Bazley's bounds for two anyons with statistics parameter 3/4 in a trap, with inverse-quartic repulsion

Two anyons in a plane gain the phase exp(iπα), α = 3/4, on exchange, and their wavefunction vanishes at contact. They have H = ½(p₁² + p₂² + r₁² + r₂²) + V in oscillator units, with V = 50/r⁴ at distance r. E is the lowest level with relative angular momentum −2 + α and an unexcited centre of mass.

Bounds are rounded outwards (lower ones down, upper ones up); a tiny safety margin can shift even round values. Gaps and other percentages come from the printed numbers.

Write the state as f(r) times the free r^(5/4) exp(−r²/4). On f, H = 13/4 + K + V, and means ⟨…⟩ have the weight r^(7/2) exp(−r²/2). Here Krᵏ = k rᵏ − k(k + 5/2) rᵏ⁻², so Kr² = −9 + 2r². ⟨Krᵏ⟩ = 0 gives ⟨r⁻⁴⟩ = 4/5, ⟨r⁻²⟩ = 2/5, ⟨r²⟩ = 9/2, ⟨r⁴⟩ = 117/4, ⟨r⁶⟩ = 1989/8 and ⟨r⁸⟩ = 41769/16.

K has eigenfunctions f₀ = 1 and f₁ = 1 − (2/9)r², at 0 and 2, and ⟨f₁²⟩ = ⟨1 − (4/9)r² + (4/81)r⁴⟩ = 1 − 2 + 13/9 = 4/9. If P projects on the first n, Schwarz's inequality gives Bazley's V ≥ P(PV⁻¹P)⁻¹P. K plus this smaller operator is an n × n matrix with all other levels untouched, so its levels are lower bounds. V⁻¹ = r⁴/50 needs
⟨f₀|r⁴|f₀⟩ = ⟨r⁴⟩ = 117/4
⟨f₀|r⁴|f₁⟩ = ⟨r⁴ − (2/9)r⁶⟩ = 117/4 − 221/4 = −26
⟨f₁|r⁴|f₁⟩ = ⟨r⁴ − (4/9)r⁶ + (4/81)r⁸⟩ = 117/4 − 221/2 + 1547/12 = 143/3.
Normalized, V⁻¹ ≈ [[0.5850, −0.7800], [−0.7800, 2.145]], which is inverted before rounding.
n = 1 gives the level 50/(117/4) ≈ 1.709 < 2, so E − 13/4 ≥ 1.709.
For n = 2, inverting and adding K gives [[3.3183, 1.2066], [1.2066, 2.9050]], with lowest eigenvalue 3.11165 − √(0.20665² + 1.2066²) ≈ 1.887 < 4, so E − 13/4 ≥ 1.887.

From above, ⟨1/r⁴ − (2/9)/r²⟩ = 4/5 − 4/45 = 32/45 and ⟨1/r⁴ − (4/9)/r² + 4/81⟩ = 4/5 − 8/45 + 4/81 = 272/405 give the Ritz matrix [[40.0000, 53.3333], [53.3333, 77.5556]], with lowest eigenvalue 58.7778 − √(18.7778² + 53.3333²) ≈ 2.235. Here are the bounds on E − 13/4, with gaps relative to V's shift of this level, about 1.93.
n | lower | upper | gap
1 | 1.709 | 40.001 | 1984%
2 | 1.887 | 2.236 | 18%
4 | 1.907 | 1.951 | 2.3%
8 | 1.9267 | 1.9290 | 0.12%
16 | 1.92848 | 1.92864 | 0.0083%
32 | 1.9285064 | 1.9285113 | 0.00025%
The last step divides the gap by 0.0083/0.00025 ≈ 33, and 85% of the rest is the lower bound's, measured from the middle of the final enclosure. Inner projections and Rayleigh–Ritz on 24 powers of r, odd ones included (0.22 s), give 1.928510581 ≤ E − 13/4 ≤ 1.928510597. Altogether 5.178510581 ≤ E ≤ 5.178510597.